How small can U⁶⁺ be?

The uranium ion U⁶⁺ has 86 electrons and a fixed nucleus, with H = Σᵢ(−½∇ᵢ² − 92/rᵢ) + W (continuum, nonrelativistic, atomic units), where W sums 1/rᵢⱼ over 3655 pairs. What do bounds on energies prove about ⟨Σrᵢ⟩, ⟨Σrᵢ²⟩ and ⟨Σ1/rᵢ²⟩ in an exact ground state, of energy E?

Bounds are rounded outwards (lower ones down, upper ones up), as are the two percentages that pin ⟨Σ1/rᵢ²⟩. The gap and percentages come from the printed numbers.

The Hartree–Fock determinant [Xe] 4f¹⁴ 5d¹⁰ 6s² 6p⁶ ¹S gives E ≤ −25657. So for an observable A and any number t, a lower bound L on H + tA gives, in the ground state, t⟨A⟩ ≥ L − E ≥ L + 25657. Smearing the 86 electrons to Gaussians of width s lowers their repulsion, and their difference from a screening charge (charges q shaped like exp(−r²/a²)) has a positive Coulomb energy. Dropping that square gives Onsager's inequality W ≥ Σᵢu(rᵢ) − D, with u(r) = maxₛ[Σq erf(r/√(a² + s²))/r − 1/(√(2π)s)] and D = ΣΣqq′/√(π(a² + a′²)). That leaves independent electrons, whose lowest levels we add up. At t = 0, (q, a) = (3.8, 0.023), (15, 0.085), (36.9, 0.26), (29.2, 0.8) gives D ≤ 9656.86 (the unrounded sum of self-energies near 250, 1056, 2089, 425 and cross terms near 730, 606, 156, 2283, 614, 1445). At a few radii, with one term for each Gaussian and the smeared electron's self-energy last, adding the terms as rounded:

r | best s | u(r) | screened charge 92 − ru
0.01 | 0.012 | 157 + 196 + 160 + 41 − 33 = 521 | 86.8
0.03 | 0.017 | 109 + 188 + 159 + 41 − 23 = 474 | 77.8
0.1 | 0.035 | 38.0 + 131.4 + 151.3 + 40.9 − 11.4 = 350.2 | 57.0
0.3 | 0.084 | 12.7 + 50.0 + 108.2 + 39.1 − 4.7 = 205.3 | 30.4
1 | 0.30 | 3.80 + 15.00 + 36.89 + 26.34 − 1.33 = 80.70 | 11.3
3 | 1.2 | 1.27 + 5.00 + 12.29 + 9.70 − 0.33 = 27.93 | 8.2

Lower bounds on the filled levels of −½∇² − 92/r + u are 1s² −3725.67, 2s² −654.25, 2p⁶ −634.96, 3s² −169.16, 3p⁶ −159.29, 3d¹⁰ −140.43, 4s² −45.98, 4p⁶ −41.34, 4d¹⁰ −32.56, 4f¹⁴ −20.33, 5s² −12.82, 5p⁶ −10.96, 5d¹⁰ −7.64, 6s² −4.36, 6p⁶ −3.77, so E ≥ −16417.32 − 9656.86 ≥ −26075. That gap, 418 or 1.6% of the upper bound's size, gets divided by t, so t can't be small, while a large t distorts the atom.

The virial theorem puts the kinetic energy at T ≤ 26075. Hardy's inequality gives ⟨Σ1/rᵢ²⟩ ≤ 8T ≤ 208600. Filling oscillator shells, 2 × 1.5 + 6 × 2.5 + 12 × 3.5 + 20 × 4.5 + 30 × 5.5 + 16 × 6.5 = 419, gives ⟨Σrᵢ²⟩ ≥ 419²/2T ≥ 3.3. Filling hydrogenic ones gives ⟨Σ1/rᵢ⟩ ≤ 2√((2/2 + 8/8 + 18/18 + 32/32 + 26/50)T) ≤ 687, so ⟨Σrᵢ⟩ ≥ 86²/687 ≥ 10.7. Adding tA to the one-electron potential, and refitting the screening, gives, around the best t:

A | t | L | ⟨A⟩
Σ1/rᵢ² | −0.015 | −26799 | ≤ 76134
Σ1/rᵢ² | −0.03 | −27634 | ≤ 65900
Σ1/rᵢ² | −0.07 | −30785 | ≤ 73258
Σ1/rᵢ² | 0.03 | −24867 | ≥ 26333
Σ1/rᵢ² | 0.07 | −23594 | ≥ 29471
Σ1/rᵢ² | 0.15 | −21714 | ≥ 26286
Σrᵢ | 70 | −23879 | ≥ 25.4
Σrᵢ | 150 | −21745 | ≥ 26.0
Σrᵢ | 300 | −18201 | ≥ 24.8
Σrᵢ² | 70 | −24905 | ≥ 10.7
Σrᵢ² | 150 | −23961 | ≥ 11.3
Σrᵢ² | 300 | −22577 | ≥ 10.2

With the term 150r², (q, a) = (2.4, 0.018), (8.7, 0.058), (22, 0.15), (52.9, 0.37) gives D ≤ 12140.63 and, per electron, the lower bounds 1s² −3674.57, 2s² −606.55, 2p⁶ −586.80, 3s² −124.91, 3p⁶ −114.88, 3d¹⁰ −95.55, 4s² 1.27, 4p⁶ 5.87, 4d¹⁰ 14.41, 4f¹⁴ 25.58, 5s² 56.26, 5p⁶ 58.55, 5d¹⁰ 62.43, 5f⁸ 66.27, so H + tA ≥ −11819.38 − 12140.63 ≥ −23961. Hence ⟨Σrᵢ²⟩ ≥ (−23961 + 25657)/150 ≥ 11.3. Compared with t = 0, this filling has 8 more in 5f, with 2 fewer in 6s and 6 fewer in 6p.

With the term 150r, (q, a) = (2.4, 0.018), (9.4, 0.059), (25.7, 0.16), (48.3, 0.38) gives D ≤ 12337.78 and, per electron, the lower bounds 1s² −3663.98, 2s² −590.44, 2p⁶ −571.72, 3s² −100.74, 3p⁶ −91.39, 3d¹⁰ −73.62, 4s² 33.49, 4p⁶ 37.87, 4d¹⁰ 45.91, 4f¹⁴ 56.27, 5s² 89.50, 5p⁶ 91.67, 5d¹⁰ 95.40, 5f⁸ 99.35, so H + tA ≥ −9406.28 − 12337.78 ≥ −21745. Hence ⟨Σrᵢ⟩ ≥ (−21745 + 25657)/150 ≥ 26.0.

The term −0.03/r² lowers the effective l of s states to √(¼ − 0.06) − ½ = −0.064. Then (q, a) = (3.6, 0.021), (15, 0.081), (37.6, 0.26), (28.6, 0.8) gives D ≤ 9771.89 and, per electron, the lower bounds 1s² −4309.95, 2s² −714.43, 2p⁶ −649.61, 3s² −182.66, 3p⁶ −162.30, 3d¹⁰ −141.33, 4s² −49.42, 4p⁶ −41.93, 4d¹⁰ −32.59, 4f¹⁴ −20.20, 5s² −13.79, 5p⁶ −11.16, 5d¹⁰ −7.71, 6s² −4.64, 6p⁶ −3.86, so H + tA ≥ −17862.04 − 9771.89 ≥ −27634. Hence ⟨Σ1/rᵢ²⟩ ≤ (−27634 + 25657)/(−0.03) ≤ 65900.

For comparison, per electron in the determinant's (not canonical) orbitals:

subshell | ⟨1/r²⟩ | ⟨r⟩ | ⟨r²⟩
1s | 16758 | 0.0164 | 0.000361
2s | 1901 | 0.0687 | 0.00553
2p | 635 | 0.0580 | 0.00406
3s | 446 | 0.171 | 0.0333
3p | 149 | 0.162 | 0.0304
3d | 87.6 | 0.141 | 0.0230
4s | 121 | 0.365 | 0.150
4p | 40.4 | 0.364 | 0.150
4d | 22.7 | 0.361 | 0.149
4f | 13.9 | 0.348 | 0.141
5s | 31.4 | 0.750 | 0.627
5p | 10.2 | 0.781 | 0.682
5d | 5.12 | 0.864 | 0.843
6s | 7.05 | 1.57 | 2.73
6p | 2.26 | 1.70 | 3.18
sum over all 86 | 44899 | 42.8 | 43.5

So ⟨Σ1/rᵢ²⟩, of which 1s supplies 75%, is pinned between 65% and 147% of the determinant's value. The bound on ⟨Σrᵢ⟩ reaches 61% (from T alone, 25%), and that on ⟨Σrᵢ²⟩, of which 6p supplies 44%, reaches 26% (from T alone, 7.6%). Neither gets an upper bound, since for t < 0 the energy is unbounded below.